Young-diagram inequalities for an SU(3) branched chain with four sites and three pendant sites per cell

For each n ∈ ℤ, the sites aₙ, bₙ, cₙ and dₙ have three states (colours), P swaps two sites, and

H = Σₙ [2 [P(aₙ, bₙ) + P(bₙ, cₙ) + P(bₙ, dₙ)] + P(bₙ, bₙ₊₁)].

Bound the ground-state energy per cell, e, in exact rationals.

Bounds and percentage ranges are rounded outwards (lower ends down, upper ends up), but values after ≈ are rounded to the nearest. The gap and percentages come from the printed bounds.

Averaged over n, let x = ⟨P(aₙ, bₙ) + P(bₙ, cₙ) + P(bₙ, dₙ)⟩/3 and y = ⟨P(bₙ, bₙ₊₁)⟩, so that e = 6x + y. A block here is two groups of sites, with one coupling inside each and one between them. The sum P(A) of all swaps in a group equals Σ(column − row) over the boxes of its Young diagram, which has at most three rows and is written by row lengths. The swaps across are P(A; B) = P(A ∪ B) − P(A) − P(B), and α⊗β → γ gives the diagrams of A, B and A ∪ B. A block's lowest level, averaged over its images under the lattice's symmetries, is a linear inequality on the means, and a linear program combines these.

Single bonds give x ≥ −1 and y ≥ −1, so e ≥ −6 − 1 = −7. Such blocks of three gain nothing in x and y alone.

Blocks of four sites:
- P(a₁, c₁, d₁; b₁) is least for [21]⊗[1] → [211], at −2 − 0 = −2, so x ≥ −2/3 (the last optimum had −1).
- P(b₁, a₂, b₃; b₂) is least for [21]⊗[1] → [211], at −2 − 0 = −2, so x + 2y ≥ −2 (was −3).
Then e = (11/2)x + (1/2)(x + 2y) ≥ −11/3 − 1 = −14/3 ≈ −4.6667. An optimal point is x = −2/3, y = −2/3.

Blocks of five sites:
- P(a₁, c₁, d₁, b₂; b₁) is least for [22]⊗[1] → [221], at −2 − 0 = −2, tied with [31]⊗[1] → [311], so 3x + y ≥ −2 (was −8/3).
Then e = 3x + (3x + y) ≥ −2 − 2 = −4. An optimal point is x = −2/3, y = 0. Such blocks of six gain nothing in x and y alone.

All two-group blocks of up to six among nine consecutive sites (ordered a₁, b₁, c₁, d₁, a₂, …), with 10 unknowns, stay at −4.

From above, take products of antisymmetrized blocks. A swap is −1 inside one, and between blocks its mean is the chance of equal colours. Periods of 1, 2 and 3 cells were searched.
- Single sites, repeated every two cells: give colour 1 to a₁, c₁, d₁, a₂, c₂, d₂, colour 2 to b₁ and colour 3 to b₂. Then x = 0 and y = 0, so e ≤ 0.
- Pairs, repeated every two cells: antisymmetrize b₁c₁ in colours {1, 2} and b₂c₂ in colours {2, 3}; give colour 1 to a₂, d₂ and colour 3 to a₁, d₁. Then x = (4×0 − 2×1)/6 = −1/3 and y = 1/4, so e ≤ −7/4 = −1.75.
- Up to three sites, repeated every cell: antisymmetrize b₁c₁d₁ in a singlet; give colour 1 to a₁. Then x = (1/3 − 2×1)/3 = −5/9 and y = 1/3, so e ≤ −3.

Numerically, weighted clusters of 9 sites certify e ≥ −3.813 (2 s for the best cluster tried), and a matrix-product state of bond dimension 32 certifies e ≤ −3.749 (7 s). The gap between the rational bounds −4 and −3 is 1.00, about 16% of the best upper bound's depth below the infinite-temperature energy of 7/3. By the numerical bounds, the rational lower bound's own error is 18 to 26% of that gap.

The matrix-product state has x = −0.6545 and y = 0.1770 (uncertified). Its excess over −4, which includes its own error, is the sum of each inequality's slack times its multiplier:

inequality | slack | multiplier | product
x ≥ −2/3 | 0.0122 | 3 | 0.0366
3x + y ≥ −2 | 0.2135 | 1 | 0.2135

These products, from the rounded means, add up to 0.2501.

With coupling J on the y bonds, e = 6x + Jy. Other blocks then matter too:
- P(b₁, a₂, c₂, d₂, b₃; b₂) is least for [32]⊗[1] → [321], at 0 − 2 = −2, tied with [41]⊗[1] → [411], so 3x + 2y ≥ −2.

J | optimal x, y | e ≥
0 to 4 | −2/3, 0 | −4
4 to 8 | 0, −1 | −J